Ground-state bootstrap of a double well coupled to a harmonic mode

On the whole of ℝ², with ħ = 1, H = ½(p_x² + p_y²) + V and
  V = 0.5(x² − 1)² + 0.5y² + x²y².
Bound the ground energy E₀ on both sides.

Bounds, including derived ones, are rounded outwards (lower ones down, upper ones up). Widths, growth factors and percentages come from the printed numbers, and keep two significant digits.

Expanded, V = 0.5x⁴ + x²y² − x² + 0.5y² + 0.5. The ground state is invariant under y → −y and x → −x. The partial derivatives of V are
  V_x = 2x³ + 2xy² − 2x
  V_y = 2x²y + y
Stationarity, ⟨[H, O]⟩ = 0, gives
  O = xp_x: ⟨p_x²⟩ = 2⟨x⁴⟩ + 2⟨x²y²⟩ − 2⟨x²⟩
  O = yp_y: ⟨p_y²⟩ = 2⟨x²y²⟩ + ⟨y²⟩
So E₀ = ⟨ε⟩, with ε = 1.5x⁴ + 3x²y² − 2x² + y² + 0.5.

Every state has ⟨O†O⟩ ≥ 0, and the ground state also has ⟨O†[H, O]⟩ ≥ 0, as O cannot lower its energy. For O = ∂_x + W, with a polynomial W, these are ⟨P⟩ ≥ 0 and ⟨N⟩ ≥ 0, where
  P = xV_x + W² − W_x, N = ½V_xx − 2WV_x + 0.5|∇W|², and likewise in the other variables.

From below:
  O = ∂_x + 0.5x: P₁ = 2x⁴ + 2x²y² − 1.75x² − 0.5
  O = ∂_y + y: P₂ = 2x²y² + 2y² − 1
  ε − 0.5P₁ − 0.5P₂ = 0.5x⁴ + x²y² − 1.125x² + 1.25
This equals 0.6 + x²y² + vᵀGv, where the positive pivots of G's Gaussian elimination show that it is a sum of squares:
  v = (x², 1), G = [0.5, −0.5625; −0.5625, 0.65], pivots ≈ 0.50, 0.017
Hence E₀ ≥ 0.6.

From above:
  O = ∂_x + 3x: N₃ = −12x⁴ − 12x²y² + 15x² + y² + 3.5
  O = ∂_y + 2y: N₄ = −8x²y² + x² − 4y² + 2.5
  −ε − 0.133N₃ − 0.285N₄ = 0.096x⁴ + 0.876x²y² − 0.28x² + 0.007y² − 1.678
This equals −1.9 + 0.007y² + 0.876x²y² + vᵀGv:
  v = (x², 1), G = [0.096, −0.14; −0.14, 0.222], pivots ≈ 0.096, 0.018
Hence E₀ ≤ 1.9.

From below:
  O = ∂_x + 0.149x + 0.475x³ + 0.472xy²: P₅ = 0.225625x⁶ + 0.4484x⁴y² + 0.222784x²y⁴ + 2.14155x⁴ + 2.140656x²y² − 3.402799x² − 0.472y² − 0.149
  O = ∂_x + 0.149x + 0.485x³ + 0.428xy²: N₆ = −1.94x⁶ − 3.652x⁴y² − 1.712x²y⁴ + 2.4025125x⁴ + 2.105108x²y² + 0.091592y⁴ + 3.812795x² + 1.063772y² − 0.9888995
  O = ∂_y + 1.1y + 0.494x²y: P₇ = 0.244036x⁴y² + 3.0868x²y² − 0.494x² + 2.21y² − 1.1
  O = ∂_y + 1.06y + 0.487x²y + 0.042y³: N₈ = −1.948x⁴y² − 0.168x²y⁴ + 0.1185845x⁴ − 4.6783x²y² − 0.076062y⁴ + 1.51622x² − 1.98644y² + 1.0618
  ε − 0.615P₅ − 0.0716N₆ − 0.627P₇ − 0.0863N₈ = 0.000144625x⁶ + 0.000819028x⁴y² + 0.00006544x²y⁴ + 0.00069301265x⁴ + 0.0010845172x²y² + 0.0000061634y⁴ − 0.001386523x² − 0.0001263032y² + 1.2605068642
This equals 1.259 + 0.0008x⁴y² + 0.001x²y² + Σ vᵀGv:
  v = (y², x², 1), G = [0.0000061634, 0.0000422586, −0.0000631516; 0.0000422586, 0.00069301265, −0.0006932615; −0.0000631516, −0.0006932615, 0.0015068642], pivots ≈ 6.2×10⁻⁶, 4.0×10⁻⁴, 6.9×10⁻⁴
  v = (xy², x³), G = [0.00006544, 0.000009514; 0.000009514, 0.000144625], pivots ≈ 6.5×10⁻⁵, 1.4×10⁻⁴
Hence E₀ ≥ 1.259.

Give weight 1 to x and y and weight 2 to each momentum. Both conditions, for all O up to a total weight, and stationarity, for products of two such O, form a semidefinite program in the moments. Its least and greatest ⟨H⟩ bound E₀, and its duals are checked exactly. The width between the bounds is relative to the zero-point energy, E₀ − min V ≈ 1.28.

constraints | free moments | lower | upper | width | seconds
⟨V⟩ with position moments only | 5 | 0 | none | — | 0.08
weight 2, without ⟨O†[H, O]⟩ ≥ 0 | 5 | 0.61 | none | — | 0.1
weight 2 (8 operators) | 5 | 0.61 | 1.88 | 0.99 | 0.1
weight 3 (16 operators) | 10 | 1.265 | 1.39 | 0.098 | 0.2
weight 4 (30 operators) | 16 | 1.276274 | 1.2806 | 0.0034 | 0.3
weight 5 (50 operators) | 25 | 1.27635757 | 1.276374 | 1.3×10⁻⁵ | 0.6
weight 6 (80 operators) | 35 | 1.27635795 | 1.27635811 | 1.3×10⁻⁷ | 2

Trial states give E₀ ≤ 1.291 (Hartree product) and E₀ ≤ 1.27635797 (44 oscillator states a variable). The bootstrap's upper bound passes the first at weight 4.

With constraints left out at weight 4, each bound's distance from the opposite end of the best interval, [1.27635795, 1.27635797], grows by the factor in brackets:

restriction | lower | upper
momenta appear in no product | 1.260 (×190) | 1.71 (×100)
no product of two momenta | 1.27568 (×8.1) | 1.2816 (×1.2)
no O above weight 2 mixes variables | 1.256 (×240) | 1.362 (×20)
⟨O†O⟩ only to weight 3 | 1.2707 (×67) | 1.332 (×13)
no O of weight 4 acts on y | 1.2731 (×39) | 1.331 (×13)

The same constraints bound other means. The further columns are uncertified.

mean of | certified at weight 4 | a loose optimum at weight 2, without ⟨O†[H, O]⟩ ≥ 0 | Hartree product state
x² | [0.4936, 0.4975] | 1.10 | 0.49
y² | [0.3710, 0.3724] | 0.50 | 0.36
x²y² | [0.1561, 0.1575] | 0 within 10⁻⁴ | 0.17
x⁴ | [0.6154, 0.6203] | 1.22 | 0.59
p_x² | [0.5562, 0.5617] | 0.23 | 0.56

The covariance of x² and y² is in [−0.0292, −0.0256], so they are anticorrelated. O = x − 0.08x³ − 0.07xy² has zero mean, ⟨O[H, O]⟩ ≤ 0.3785 and ⟨O²⟩ ≥ 0.3832, so E₁ − E₀ ≤ 0.988 (diagonalization gives 0.979). A Gaussian with variances 0.43 and 0.37 gives E₀ ≤ 1.3200, above the best upper bound by 3.4% of the zero-point energy.